Certifying the spin gap of the 2-vinylallyl cation in the Pariser–Parr–Pople model

The neutral parent is C₅H₇, with the SMILES [CH2]C(=C)C=C. Its five carbons, numbered in that order, have one π orbital each, and the four bonds are 1–2–3, 4–5 and 2–4. The Hamiltonian is H = −t Σ hᵢⱼ + U Σ nᵢ↑nᵢ↓ + Σ Vᵢⱼ(nᵢ − 1)(nⱼ − 1), where hᵢⱼ = Σσ (c†ᵢσ cⱼσ + h.c.) hops along a bond. Here t = 2.4 eV and U = 8 eV. The geometry is idealized as flat, with bonds of 1.4 Å and 120° angles; 1–2–4–5 is trans. The last sum has each pair of atoms once. At r Å apart, Vᵢⱼ is the screened form U/(2√(1 + 0.6117r²)) rounded to 0.01 eV, which at the shortest distances gives 2.70 eV at 1.40 Å, 1.87 eV at 2.42 Å and 1.66 eV at 2.80 Å.

For four π electrons in this finite lattice model, E(S) is the lowest energy with total spin S. Which spin lies lowest, and by how much?

Bounds are rounded outwards (lower ones down, upper ones up). Gaps and percentages come from the rounded numbers.

The Hückel levels are ±4.4346, ±1.8369 and 0 eV, so four free electrons close a shell below a gap of 1.8369 eV. Atom by atom, the frontier orbitals are (0.35, 0.27, 0.35, −0.50, −0.65) at −1.8369 eV and (0.71, 0, −0.71, 0, 0) at 0 eV.

S | multiplets | free electrons | E(S) ≤ (numerical eigenvector)
0 | 50 | −12.54 | −9.191
1 | 45 | −10.71 | −8.423
2 | 5 | −4.43 | −4.434

The trial states suggest Δ = E(1) − E(0) ≈ 0.768 eV, but a positive lower bound on Δ needs a lower bound on E(1) above −9.191 eV. We minimize ⟨H⟩ over moments for which ⟨A†B⟩ is a positive semidefinite matrix, and verify the dual solution in interval arithmetic. The sector enters as ⟨A†Z⟩ = 0 for Z = Σnᵢ − 4 and the total Sᶻ − S and S⁺, which annihilate a multiplet's top state. Operators that lead to an impossible sector are set to annihilate the state. Rung 0 draws A and B from 1, cᵢσ, nᵢ, nᵢ↑nᵢ↓, cᵢ↑cᵢ↓ and the spins Sᵢ, and each later rung adds a family, all together with adjoints, spin-rotated images and i ↔ j.

rung | added | moments | seconds | E(0) ≥ | E(1) ≥ | Δ ≥ | Δ ≤
0 | – | 80 and 145 | 0.1 | −12.576 | −10.941 | −1.750 | 4.153
1 | nᵢ↓cᵢ↑ on the 5 atoms | 110 and 205 | 0.1 | −10.062 | −9.120 | 0.071 | 1.639
2 | c†c and cc on all 10 pairs (the D, Q and G conditions) | 260 and 595 | 1.8 | −9.240 | −8.424 | 0.767 | 0.817
3 | Sᶻᵢcⱼ↑ + S⁻ᵢcⱼ↓ on the 4 bonds | 304 and 683 | 2.4 | −9.234 | −8.424 | 0.767 | 0.811
4 | nᵢcⱼ↑ on the 4 bonds | 372 and 827 | 2.9 | −9.221 | −8.424 | 0.767 | 0.798
5 | c†ⱼ↓cᵢ↑cᵢ↓ on the 4 bonds | 456 and 995 | 4.4 | −9.204 | −8.424 | 0.767 | 0.781
6 | Sᶻᵢcₖ↑ + S⁻ᵢcₖ↓ on the 4 pairs i, k two bonds apart | 553 and 1233 | 6.7 | −9.198 | −8.424 | 0.767 | 0.775

Rung 1 is the first to prove Δ > 0, and the last bracket is 1.0% as wide as the expected gap. For the other spins, a certified diagonalization gives E(2) ≥ −4.435 eV. So the ground state is a singlet, and these bounds put every other spin at least 0.767 eV higher. Here the sectors are small enough for verified Cholesky factorizations of H − E. With the numerical eigenvectors they give −9.1920 ≤ E(0) ≤ −9.1919 eV and −8.4231 ≤ E(1) ≤ −8.4230 eV, so 0.7688 ≤ Δ ≤ 0.7690 eV. The differences of each rung's two lower bounds, 0.942, 0.816, 0.810, 0.797, 0.780 and 0.774 eV from rung 1 on, are only estimates. At rung 6, a rotation-invariant mixture with only ⟨S²⟩ ≥ 2 has 553 moments and gives E(1) ≥ −8.478 eV, a loss of 0.054 eV. Keeping Sᶻ = 1 but dropping the condition on S⁺ gives −8.424 eV, with no loss at these digits.

Some uncertified moments at rung 6, beside the trial states', are:

moment | S = 0, optimum | S = 0, trial | S = 1, optimum | S = 1, trial
⟨Sᶻ₁⟩ | 0.000 | 0.000 | 0.352 | 0.352
⟨Sᶻ₂⟩ | 0.000 | 0.000 | 0.002 | 0.002
⟨Sᶻ₃⟩ | 0.000 | 0.000 | 0.355 | 0.355
⟨Sᶻ₄⟩ | 0.000 | 0.000 | 0.047 | 0.047
⟨Sᶻ₅⟩ | 0.000 | 0.000 | 0.244 | 0.244
⟨h₁₂⟩ | 1.199 | 1.200 | 0.961 | 0.961
⟨h₂₃⟩ | 1.196 | 1.199 | 0.953 | 0.953
⟨h₂₄⟩ | 0.751 | 0.747 | 1.084 | 1.084
⟨h₄₅⟩ | 1.631 | 1.635 | 1.212 | 1.212
electrons per orbital at −4.4346 | 1.918 | 1.919 | 1.916 | 1.916
electrons per orbital at −1.8369 | 1.807 | 1.810 | 1.000 | 1.000
electrons per orbital at 0.0000 | 0.126 | 0.123 | 1.000 | 1.000
electrons per orbital at 1.8369 | 0.115 | 0.115 | 0.052 | 0.052

For the plain Hubbard model on the same graph, in units of t, the first rungs give these lower bounds on Δ.

model | E(0) ≤ | E(1) ≤ | difference | rung 1 | rung 2 | rung 3 | rung 4 | rung 5 | rung 6
Hubbard, U = 1t | −4.462 | −3.955 | 0.507 | 0.471 | 0.506 | 0.506 | 0.506 | 0.506 | 0.506
Hubbard, U = 2t | −3.900 | −3.558 | 0.342 | 0.213 | 0.341 | 0.341 | 0.341 | 0.341 | 0.341
Hubbard, U = 4t | −3.208 | −3.030 | 0.178 | −0.159 | 0.177 | 0.177 | 0.177 | 0.177 | 0.177